OHe⁹⁺ at a bond length of 0.8: a short moment bootstrap, with its complete proof

An electron moves around two fixed nuclei on the z axis: A, of charge 8, at z = −0.4, and B, of charge 2, at z = 0.4. Its distances are a from A and b from B. E is the ground-state energy. In atomic units, without the constant Coulomb energy between A and B,
  H = −∇²/2 + V, with V = −8/a − 2/b.
A large variational calculation gives a computed E, which guides the searches but is not used in the proofs. The task is to bound E from both sides without a basis set, by a proof that can be checked by hand.

The configurations are |a − b| ≤ 0.8 ≤ a + b. Let c = (a² + b² − 0.64)/(2ab), the cosine of the angle between the directions to A and B. The lowest state is unique and has no nodes, so it is a function of a and b. With Δ = ∇²,
  |∇a|² = 1, |∇b|² = 1, ∇a·∇b = c, Δa = 2/a, Δb = 2/b.

Let ψ be the lowest state, ⟨X⟩ the mean of X with weight |ψ|², and g = ∇ ln ψ. For any function f, ⟨f(H − E)⟩ = 0, which after integrating by parts reads
  ⟨f|g|²/2 + f(V − E) − Δf/4⟩ = 0.
For any vector field Y, integrating by parts gives
  ⟨Y·g + div Y/2⟩ = 0,
where div(h∇v) = ∇h·∇v + hΔv. Here Y and ∇f must stay bounded near the charges, have no jumps, and grow at most like a power, so that no boundary term is left. The bootstrap keeps a few of these identities, forgets that they come from a wave function, and allows any probability distribution of the configuration and of g that satisfies them. The bound is the lowest energy of any allowed distribution. An identity that this distribution already satisfies can't improve it alone. One that it violates may not either, if other distributions tie with it. To prove a bound, add the identities with multipliers, so that f and Y become sums. Completing the square in g gives
  ⟨f(V − E) − Δf/4 + div Y/2 − |Y|²/(2f)⟩ ≤ 0, provided that f ≥ 0.
So if the function in these brackets is nowhere negative with E₀ in place of E, then (E − E₀)⟨f⟩ ≥ 0, and E ≥ E₀. “Proved” means that this was verified rigorously for all configurations by Bernstein subdivision. Proved bounds are rounded outwards, the window comes from the printed bounds, and its percentage is rounded up. Limits are for ε → 0⁺, and a vanishing probability can still add to a mean that is large there. The distributions are rounded, so they meet even the kept identities only to within about 3% of their terms.

Each round scans a list of 10 simple identities for single additions, taking each f with its matching Y. It also looks for groups, by adding all the identities up to some degree and, if they gain, dropping the least useful in turn. It sets aside additions that gain too little, are numerically doubtful, or would bring more than 6 new identities or 10 in all. Of the rest it keeps the one with the largest estimate of ln(old gap/new gap)/(n + 1), even if another has a better bound. Here n is the number of identities added, and the gap is to the computed E. Any other additions shown are picked afterwards, and only if their bounds are worse and don't nearly tie. The tests on the distributions also come afterwards, and play no part in the choice.

Start with (1), (2) and (3):
  (1) f = 1: ⟨|g|²⟩/2 − 8⟨1/a⟩ − 2⟨1/b⟩ − E = 0.
  (2) Y = ∇a: ⟨∇a·g⟩ + ⟨1/a⟩ = 0.
  (3) Y = ∇b: ⟨∇b·g⟩ + ⟨1/b⟩ = 0.
With f = 1 and Y = 8∇a + 2∇b, E ≥ −50 is proved.
The allowed distribution with the lowest energy is about this one (computed), which no wave function has:
  probability 1 at a = 0.2, b = 1 (on the axis, on the side of A), with g = −8∇a − 2∇b
  probability 9ε at a = 0.8 + ε, b = ε (at B), with g = −8∇a − 2∇b
  probability 5ε at a = ε, b = 0.8 + ε (at A), with g = −8∇a − 2∇b

Round 1. Some of the candidate identities, tested on this distribution with E = −50:
  (4) f = a: ⟨a|g|²⟩/2 − ⟨1/a⟩/2 − 8 − 2⟨a/b⟩ − E⟨a⟩ = 0.
    Here the left side is 10.0 − 5.0 − 8.0 − 14.8 + 10.0 ≈ −7.8.
  (5) Y = a∇b: ⟨a∇b·g⟩ + ⟨a/b⟩ + ⟨c⟩/2 = 0.
    Here the left side is −2.00 + 7.40 + 0.50 ≈ 5.90.
  (6) f = b²: ⟨b²|g|²⟩/2 − 3/2 − 8⟨b²/a⟩ − 2⟨b⟩ − E⟨b²⟩ = 0.
    Here the left side is 50.0 − 1.5 − 65.6 − 2.0 + 50.0 ≈ 30.9.
  (7) Y = b²∇a: ⟨b²∇a·g⟩ + ⟨b²/a⟩ + ⟨bc⟩ = 0.
    Here the left side is −10.0 + 8.2 + 1.0 ≈ −0.8.
  (8) Y = b²∇b: ⟨b²∇b·g⟩ + 2⟨b⟩ = 0.
    Here the left side is −10.0 + 2.0 ≈ −8.0.
Adding identities to those kept so far would give (computed):
  (4) and (5): E ≥ −36.7
  (6), (7) and (8): E ≥ −37.1
Keep (4) and (5). Leaving one of them out would give, for example (computed):
  (4) alone: no gain (meaning under about 1% of what is left to gain)
With none left out, the optimum is near f = 1 + 0.4a and Y = 8.43∇a + (3.42a − 0.0986)∇b.
The search goes on, and adds identities in two more rounds. A short proof is then sought for each round in turn, from the last back, and this is the latest round that gives one. The best bound proved along the way, by Bernstein subdivision, is E ≥ −34.81, with f = 1 − 0.944a + 1.106b² and Y = (7.47 − 8a + 9b²)∇a + (0.235 + 0.32a + 0.8b + 0.2b²)∇b.

No short proof is found for E₀ = −37 or −37.5, so settle for E₀ = −39. Try larger and larger scales for the multipliers, rounding them to whole numbers one at a time and optimizing the rest again. The shortest proof found has f = 5 + 2a and Y = 42∇a + 17a∇b. Then
  Δf = 4/a
  div Y = 84/a + 34a/b + 17c
  |Y|² = 1764 + 289a² + 1428ac
  U = f(V − E₀) − Δf/4 + div Y/2 = 1/a − 10/b + 179 + 13a/b + 78a + 8.5c
No term of f is negative, so it remains to show that 2fU ≥ |Y|². Multiply by D = 50ab, which is positive:
  2DU = −272 − 1000a + 100b + 1725a² + 17900ab + 425b² + 7800a²b
  D|Y|² = −22848a + 88200ab + 35700a³ + 35700ab² + 14450a³b
  N = D(2fU − |Y|²) = −1360 + 17304a + 500b + 6625a² + 1500ab + 2125b² − 32250a³ + 74800a²b − 34850ab² + 1150a³b
Put a = 4/5 − 4v/5 + w and b = 4v/5 + w, with 0 ≤ v ≤ 1 and w ≥ 0. Then
  25N = 5280 + 1683536v + 403620w − 3518688v² + 1800800vw + 671450w² + 1851648v³ − 2231360v²w − 313200vw² + 261500w³ − 11776v⁴ + 29440v³w − 46000vw³ + 28750w⁴
    = 10000v(12 − 13v)² + 20(1 − v)(264 + 88443vw + 15660w² + 5536v³ + 2300w³) + 16v(1 − v)²(15551 + 6184v + 1840w) + 403620w(1 − v²) + 2500vw + 358250w² + 215500w³ + 28750w⁴
In the final forms, every term is a product of squares and of factors that are nonnegative in the allowed ranges, so N ≥ 0 everywhere, and E ≥ −39.

For an upper bound, try ψ = P exp(−S), with S = α(a + b) and P a polynomial. With the parameters optimized (computed), a constant polynomial gives −18.17. Add up to three more terms, one at a time, for as long as each closes at least 5% of the gap to the computed E and leaves the working short.
For the first of them, 13 candidates are tried. The best, and a few of those that do clearly worse, would give:
  b³: −31.29
  (a − b)⁴: −19.62
  b⁴: −32.96
  a⁴: −18.59
  (a − b)³: −24.84
Keep b⁴.
The other 12 are tried for the next term, and are listed in the same way:
  a²: −33.02
  (a − b)⁴: −33.17
  b: −33.22
  b³: −33.68
  a³: −33.00
Keep b³.
The other 11 are tried for the next term, and are listed in the same way:
  (a − b)²: −33.76
  a⁴: −33.76
  b²: −34.04
Keep b².

Take S = 22(a + b)/3 and P = 1 − 256b⁴ + 236b³ − 67b². By the variational principle E ≤ ⟨WP² + |∇P|²/2⟩/⟨P²⟩, where ⟨X⟩ is now the mean of X with weight exp(−2S). Here
  W = V + ΔS/2 − |∇S|²/2 = −2/(3a) + 16/(3b) − 484(1 + c)/9
  P² = 1 − 134b² + 472b³ + 3977b⁴ − 31624b⁵ + 90000b⁶ − 120832b⁷ + 65536b⁸
  |∇P|²/2 = 2b²(67 − 354b + 512b²)²
Put a = 0.4(λ + μ) and b = 0.4(λ − μ). The volume element is proportional to λ² − μ², with μ from −1 to 1 and λ from 1 to ∞. Every integrand is then a polynomial times exp(−kλ), and the integrals Aₙ of λⁿ exp(−kλ) obey Aₙ = A₀ + nAₙ₋₁/k.
With the exact means, ⟨P²⟩ ≈ 79.242 and ⟨WP² + |∇P|²/2⟩ ≈ −2695.5, which proves E ≤ −34.01.

Together, −39 ≤ E ≤ −34.01, a window of 4.99. The continuum starts at 0, so the state is bound, and the window is at most 15% of its binding energy.